Weighted clusters for the spin-1 bilinear-biquadratic model on an eight-coordinated hexagonal net, J = (−0.6, −1), b = 1.5

Spins 1 sit on an infinite eight-coordinated hexagonal net. Its 3D cell has six sites (A1 to A6), and A4(−1,0,0) is A4 shifted by (−1,0,0) cells. Each cell's 24 bonds form two symmetry classes:
class 1, J₁ = −0.6: A1–A4, A1–A4(−1,0,0), A1–A6, A1–A6(−1,−1,0), A2–A3, A2–A3(0,1,0), A2–A5, A2–A5(1,1,0), A3–A5, A3–A5(1,0,0), A4–A6, A4–A6(0,−1,0) (making sheets)
class 2, J₂ = −1: A1–A2, A1–A2(−1,−1,−1), A1–A3, A1–A3(−1,0,−1), A2–A4, A2–A4(0,1,1), A3–A6, A3–A6(0,−1,1), A4–A5, A4–A5(1,0,−1), A5–A6, A5–A6(−1,−1,1) (making a connected net)
H = Σ J [Sᵢ·Sⱼ + b (Sᵢ·Sⱼ)²] counts each bond once, with b = 1.5 and ħ = 1. Bound the ground-state energy per site, e.

Bounds are rounded outwards (lower ones down, upper ones up), and a tiny safety margin can shift even round values. Gaps and percentages come from the printed numbers.

Let c₁, c₂ be the means of ⟨S·S⟩ over each class and q₁, q₂ those of ⟨(S·S)²⟩ over each class. Then e = −1.2 c₁ − 2c₂ − 1.8 q₁ − 3q₂. One bond has S·S = −2, −1, 1 at total spin 0, 1, 2, with levels −2.4, −0.3, −1.5 in class 1; −4, −0.5, −2.5 in class 2. Term by term, e ≥ −2 × 2.4 − 2 × 4 = −12.8000.

Any state bounds e from above. These repeat a unit along the given cell vectors, perhaps with commuting or disjoint gates on top, so that interval arithmetic can evaluate them on the infinite lattice.
optimized unit | repeated by | e ≤
six unentangled spins | (1,0,0) (0,1,0) (0,0,1) | −9.6 + 10⁻⁶
one 6-site cluster | (1,0,0) (0,1,0) (0,0,1) | −9.6536
two 6-site clusters joined by four 3-site gates | (1,2,0) (1,0,0) (0,0,1) | −9.6802

For Anderson's cluster bound, spread one cell's total couplings, −7.2 for c₁, −12 for c₂, −10.8 for q₁ and −18 for q₂, over the matching terms in a cluster, to make an operator W. Averaged over its symmetry copies, ⟨W⟩ = 6e in the ground state, so e ≥ λ/6 for its lowest eigenvalue λ. The weights can be tuned, and other terms added with weights that cancel over equivalent places, since neither changes that average. These are six of 44 clusters tried with tuned weights, each the best trade-off of bound and simplicity in its size range, except V, picked as a weaker contrast:
I, a triangle: A1, A2, A3
II, a triangle with two of its 15 neighbours: A1, A2, A3, A4(−1,0,0), A6(−1,−1,0)
III, a triangle with four of its 15 neighbours: A1, A2, A3, A4, A6, A3(−1,0,−1), A2(−1,−1,−1)
IV, a triangle with five of its 15 neighbours: A1, A2, A3, A5, A4, A6, A3(−1,0,−1), A2(−1,−1,−1)
V, a square with four of its 18 neighbours: A1, A2, A5, A6, A3(−1,0,0), A3(0,1,0), A4(−1,0,0), A4(0,1,0)
VI, a triangle with seven of its 15 neighbours: A1, A2, A3, A5, A4, A6, A4(−1,0,0), A6(−1,−1,0), A3(−1,0,−1), A2(−1,−1,−1)

The table has certified lower bounds on e, with the number of free weights in brackets. The gap is from a row's best bound to the best trial state's energy, relative to 3.2802, that state's depth below the infinite-temperature energy −6.4.
cluster | sites | bonds by class | equal weights | tuned weights | added pair terms | added four-site terms | gap | seconds
I | 3 | 1+2 | −10.6716 | none free | none free | not run | 30% | <0.1
II | 5 | 4+2 | −10.4589 | −10.3034 (4) | none free | none free | 19% | 0.1
III | 7 | 5+6 | −10.1788 | −10.0788 (10) | none free | −10.0788 (14) | 12% | 0.8
IV | 8 | 7+8 | −10.1733 | −10.0771 (14) | −10.0694 (16) | −10.0694 (36) | 12% | 5
V | 8 | 6+2 | −10.7674 | −10.7387 (2) | −10.7333 (4) | none free | 32% | 0.5
VI | 10 | 10+10 | −10.1178 | −9.9749 (20) | −9.9721 (28) | not run | 8.9% | 84
On VI, tuned weights close 33% of the gap from −10.1178 and added pair terms 0.64%. The 7 sites of III beat the 8 of V by 0.6545.

Number the sites of III from 1 to 7. Each row's terms share its weight evenly.
for | terms | equal weight | mean in a ground state of that W | tuned weight
c₁ | 1–4, 1–5 | −2.88 | −0.250 | −9.8
c₁ | 2–3 | −1.44 | −0.379 | 0.1
c₁ | 4–5 | −1.44 | −0.424 | −0.1
c₁ | 6–7 | −1.44 | −0.806 | 2.6
c₂ | 1–2, 1–3 | −4 | −0.314 | −11.3
c₂ | 1–6, 1–7 | −4 | −0.337 | −7.4
c₂ | 2–4, 3–5 | −4 | −0.634 | 6.7
q₁ | 1–4, 1–5 | −4.32 | 2.225 | −13.2
q₁ | 2–3 | −2.16 | 2.350 | 0.1
q₁ | 4–5 | −2.16 | 2.395 | −0.1
q₁ | 6–7 | −2.16 | 2.806 | 2.4
q₂ | 1–2, 1–3 | −6 | 2.290 | −14.3
q₂ | 1–6, 1–7 | −6 | 2.304 | −10.4
q₂ | 2–4, 3–5 | −6 | 2.627 | 6.7
Equal weights let q₁ be 2.225 on 1–4 but 2.806 on the equivalent 6–7. Tuning gives these two terms the weights −6.6 and 2.4, and both means become 2.336 in a mixture of the tuned W's lowest states. For total Sᶻ = 0, 1, 2, 3, 4, W's lowest levels are −60.4811, −60.4755, −59.8778, −58.7020, −56.5044, and no other sector goes below the least of them. With these rounded weights, interval Cholesky factorization proves W ≥ −60.4811, so e ≥ −10.0802. The table's −10.0788 comes from a separate certificate, with the weights tuned to seven decimals.

The best lower bound is the table's entry for VI with added pair terms, whose certificate isn't printed. So −9.9721 ≤ e ≤ −9.6802, which is 0.0802 to 0.3721 below the unentangled state's −9.6.
uncertified mean | optimum of cluster VI | best trial state | difference × coefficient in e
c₁ | −0.1989 | −0.0578 | −0.1693
c₂ | −0.2688 | −0.1174 | −0.3028
q₁ | 2.1938 | 2.0414 | 0.2743
q₂ | 2.2664 | 2.1033 | 0.4893
The last column adds up to 0.2915, which differs from cluster VI's gap of 0.2919 as its optimum's means are only approximate.

Retuning cluster IV, without added terms, at other values of b gives these bounds, beside its uncertified means:
b | e ≥ | c₁ | c₂ | q₁ | q₂
0 | −3.2001 | 1.00 | 1.00 | 1.00 | 1.00
0.5 | −4.8001 | 1.00 | 1.00 | 1.00 | 1.00
1 | −6.4001 | 0.21 | 0.21 | 1.79 | 1.79
2 | −13.7733 | −0.33 | −0.32 | 2.32 | 2.31
2.5 | −17.4771 | −0.34 | −0.32 | 2.33 | 2.31
3.5 | −24.8944 | −0.35 | −0.33 | 2.34 | 2.31
Used as a trial state at another b, the original ground state has energy e + (−1.2 q₁ − 2q₂)(b − 1.5), which can't be below that row's bound. Since e ≤ −9.6802, b = 3.5 gives 1.2 q₁ + 2q₂ ≤ (−24.8944 + 9.6802)/(−2) ≤ 7.608 and b = 1 gives 1.2 q₁ + 2q₂ ≥ (−6.4001 + 9.6802)/0.5 ≥ 6.560.